Is there a gap in a qubit chain with the move 010 ↔ 100?

Each site of an infinite chain has the states |0⟩, |1⟩, and H = Σhᵢ, where hᵢ acts on 3 consecutive sites as 2P₁ + P₂, with orthogonal projectors on
P₁: |010⟩ − 2|100⟩
P₂: |111⟩
Bound Δ, the infimum of the positive spectrum over all finite defects and domain walls between zero-energy states.

All bounds are rounded outwards (lower ones down, upper ones up). The percentage width comes from the printed bounds.

The moves conserve the count N(1). Up to period 3, the repeating patterns on which no term acts are 0 and 011.

Upper bounds. H maps a finite defect in such patterns only to other shapes and positions of it, and any positive level among these is at least Δ (z is the Bloch phase per step, tried at ±1). A search of hundreds of defects for low levels gave these examples:
- …000 1 000… only hops, in steps of 1. On it 5H = 10 − 4z − 4z⁻¹. At z = 1 this is 2/5.
- …000 110 101101… and …000 1110 011011… form a closed class, which stays in place. On it 5H = [[2,−4], [−4,13]]. Here the lowest level is (15 − √185)/10 ≤ 0.1399.
- …110110 011011…, …101101 0 101101…, …011011 100 101101…, …011011 1010 011011… and …011011 1100 011011… form a closed class, which stays in place. On it 5H = [[8,−4,0,0,0], [−4,4,−4,0,0], [0,−4,15,−4,0], [0,0,−4,15,−4], [0,0,0,−4,18]]. Here the lowest level is at most 0.1239.
- …000 1010 101101… reaches more than 1000 shapes. Keeping 3, 10, 40, 200, 1000 of them, always adding the narrowest neighbour (widths up to 5, 6, 8, 12, 20), and minimizing ⟨H²⟩/⟨H⟩, which ignores zero modes, gives Δ ≤ 1.95, 0.759, 0.324, 0.00648, 0.0041440.

On 4 sites, h₁+h₂ splits the strings on which it acts into connected classes:
0010 0100 1000: [[2,−4,0], [−4,10,−4], [0,−4,8]]/5, eigenvalues 0, 6/5, 14/5
0101 1001 (and 1 more with this spectrum): [[2,−4], [−4,8]]/5, eigenvalues 0, 2
0111 (and 1 more with this spectrum): 1
1111: 2

On 5 sites, h₁+h₂+h₃ has these classes:
00010 00100 01000 10000: [[2,−4,0,0], [−4,10,−4,0], [0,−4,10,−4], [0,0,−4,8]]/5, characteristic polynomial x(x − 2)(25x² − 100x + 68), eigenvalues 0, (10 − 4√2)/5, 2, (10 + 4√2)/5
00101 01001 10001: [[2,−4,0], [−4,10,−4], [0,−4,8]]/5, eigenvalues 0, 6/5, 14/5
00111 (and 3 more with this spectrum): 1
01010 01100 10010 10100 11000: [[4,−4,−4,0,0], [−4,8,0,0,0], [−4,0,10,−4,0], [0,0,−4,10,−4], [0,0,0,−4,8]]/5, characteristic polynomial x(625x⁴ − 5000x³ + 14100x² − 16400x + 6464), eigenvalues 0, 0.832, 1.73, 2.27, 3.17
01011 10011 (and 1 more with this spectrum): [[2,−4], [−4,8]]/5, eigenvalues 0, 2
01111 (and 1 more with this spectrum): 2
11010 11100: [[2,−4], [−4,13]]/5, characteristic polynomial 5x² − 15x + 2, eigenvalues (15 − √185)/10, (15 + √185)/10
11111: 3

Lower bounds. Let εₘ be the least nonzero level of m consecutive terms with open ends. Terms more than 2 apart commute, so their products are ≥ 0, and ‖h‖ ≤ 2. Squaring the block and adding its translates, as Knabe did, then gives Δ ≥ (mεₘ − 2² × 2)/(m − 2), which no length below makes positive. More flexibly, a semidefinite program makes Σᵢⱼhᵢhⱼ/(m − |i − j|) − γΣhᵢ/m + Y⊗1 − 1⊗Y ≥ 0 on the block, where Y acts on the excited states of m − 1 terms, within each class of strings that they connect. Over all translates Y cancels and only distant products are missing, so H² ≥ γH and Δ ≥ γ.
m | largest matrix | εₘ ≥ | in the class of | unknowns in Y | γ | seconds
3 | 5 | 0.1398 | 11010 | 8 | fails (≈ −0.31) | 0.03
4 | 9 | 0.00555 | 101010 | 31 | fails (≈ −0.18) | 0.04
5 | 14 | 0.00444 | 0101010 | 107 | fails (≈ −0.036) | 0.08
6 | 28 | 0.00421 | 00101010 | 366 | fails (≈ −0.0021) | 0.2
7 | 48 | 0.00416 | 000101010 | 1200 | 0.00384 | 1
8 | 90 | 0.00414 | 0000101010 | 4036 | 0.0041428 | 15
9 | 165 | 0.00414 | 00000101010 | – | not run | 0.5

What mattered at m = 7. Each version of that inequality is limited by a worst block state (uncertified), whose products at distance 0, 1, … add up to about the best γ, in units of its energy. With Y = 0 it has ≈0, ≈0, 1, 51, 3, 37, 8% of its energy on successive terms, whereas Y forces equal shares.
version | % of its energy in the leading parts of h | products by distance | γ
Y = 0 | P₂: 51, P₁: 49 | 1.486, −0.336, −1.665, 0.0004, 0.0004, ≈0, ≈0 | none
no products beyond distance 2 | P₁: 57, P₂: 43 | 1.574, −0.324, −1.274 | none
full | P₂: 55, P₁: 45 | 1.4501, −0.2719, −1.1784, 0.0011, 0.0022, 0.0006, 0.0001 | 0.00384

So 0.0041428 ≤ Δ ≤ 0.0041440, a width of 0.029% of the upper bound.